Masses 1 and 1 with charges 1 and 3 in a 3D trap, at coupling 0.2

In the 3D continuum (ħ = 1), with no exchange symmetry imposed,
H = p₁²/2 + p₂²/2 + r₁²/2 + 3r₂²/2 + 0.6/r₁₂.
Bound the lowest energy E.

Final and intermediate bounds are rounded outwards (lower ones down, upper ones up), with their coefficients rounded in the safe direction. Gaps come from the printed bounds.

1. No repulsion. Dropping the positive repulsion leaves independent oscillators, so E ≥ (3/2)(1 + √3) ≥ 4.0980.

2. Tangents. By convexity in r², g/r ≥ 3g/(2d) − gr²/(2d³):
d = 1.6: 0.6/r₁₂ ≥ 0.5625 − 0.147r₁₂²/2
The potential is then at least 0.5625 + Σ Kᵢⱼrᵢ·rⱼ/2, with K = [0.853, 0.147; 0.147, 2.853].

3. A sum of squares. For symmetric B and the mass matrix M, Σ ‖(∇ⱼ + (Br)ⱼ)ψ‖²/(2mⱼ) ≥ 0 says that the kinetic energy plus r·BM⁻¹Br/2 is at least (3/2)Σ Bᵢᵢ/mᵢ. B = [0.91, 0.06; 0.06, 1.68] leaves
K − BM⁻¹B = [0.0213, −0.0084; −0.0084, 0.027],
which is diagonally dominant, hence nonnegative. Dropping it, E ≥ 0.5625 + (3/2)(0.91 + 1.68) = 4.4475.

4. A Gaussian trial state. In exp(−r·Cr/20), ⟨pᵢ²⟩ = 0.15Cᵢᵢ, and each Cartesian component has the covariance 5C⁻¹. A component of rᵢⱼ has the variance σ² = 5(C⁻¹ᵢᵢ + C⁻¹ⱼⱼ − 2C⁻¹ᵢⱼ), and ⟨1/rᵢⱼ⟩ = √(2/π)/σ. Take C = [9, 1; 1, 17], whose leading minors are 9, 152, with C⁻¹ = [17, −1; −1, 9]/152.
Kinetic energy: 0.075(9 + 17) = 1.95
Trap: (15/2)(17 + 3·9)/152 ≤ 2.17106
Repulsion: √(60.8/π)·(0.6/√28) ≤ 0.49883
So E ≤ 1.95 + 2.17106 + 0.49883 ≤ 4.6199.

Result: 4.4475 ≤ E ≤ 4.6199. The gap is 33.0% of the trial energy's rise above step 1, 0.5219.

Second case. With no exchange symmetry imposed,
H = p₁²/2 + p₂²/2 + r₁²/2 + 3r₂²/2 + 1.5/r₁₂.

1. No repulsion. Dropping the positive repulsion leaves independent oscillators, so E ≥ (3/2)(1 + √3) ≥ 4.098.

2. Tangents. By convexity in r², g/r ≥ 3g/(2d) − gr²/(2d³):
d = 1.7: 1.5/r₁₂ ≥ 1.3235 − 0.306r₁₂²/2
The potential is then at least 1.3235 + Σ Kᵢⱼrᵢ·rⱼ/2, with K = [0.694, 0.306; 0.306, 2.694].

3. A sum of squares. B = [0.81, 0.13; 0.13, 1.63] leaves
K − BM⁻¹B = [0.021, −0.0112; −0.0112, 0.0202],
which is diagonally dominant, hence nonnegative. Dropping it, E ≥ 1.3235 + (3/2)(0.81 + 1.63) ≥ 4.983.

4. A Gaussian trial state. Take C = [8, 1; 1, 16], whose leading minors are 8, 127, with C⁻¹ = [16, −1; −1, 8]/127.
Kinetic energy: 0.075(8 + 16) = 1.8
Trap: (15/2)(16 + 3·8)/127 ≤ 2.3623
Repulsion: √(50.8/π)·(1.5/√26) ≤ 1.1830
So E ≤ 1.8 + 2.3623 + 1.1830 ≤ 5.346.

Result: 4.983 ≤ E ≤ 5.346. The gap is 29.1% of the trial energy's rise above step 1, 1.248.

Third case. With no exchange symmetry imposed,
H = p₁²/2 + p₂²/2 + r₁²/2 + 3r₂²/2 + 3/r₁₂.

1. No repulsion. As in the last case.

2. Tangents. By convexity in r², g/r ≥ 3g/(2d) − gr²/(2d³):
d = 2: 3/r₁₂ ≥ 2.25 − 0.375r₁₂²/2
The potential is then at least 2.25 + Σ Kᵢⱼrᵢ·rⱼ/2, with K = [0.625, 0.375; 0.375, 2.625].

3. A sum of squares. B = [0.77, 0.16; 0.16, 1.61] leaves
K − BM⁻¹B = [0.0065, −0.0058; −0.0058, 0.0073],
which is diagonally dominant, hence nonnegative. Dropping it, E ≥ 2.25 + (3/2)(0.77 + 1.61) = 5.82.

4. A Gaussian trial state. Take C = [7, 2; 2, 16], whose leading minors are 7, 108, with C⁻¹ = [16, −2; −2, 7]/108.
Kinetic energy: 0.075(7 + 16) = 1.725
Trap: (15/2)(16 + 3·7)/108 ≤ 2.5695
Repulsion: √(43.2/π)·(3/√27) ≤ 2.1410
So E ≤ 1.725 + 2.5695 + 2.1410 ≤ 6.436.

Result: 5.82 ≤ E ≤ 6.436. The gap is 26.3% of the trial energy's rise above step 1, 2.338.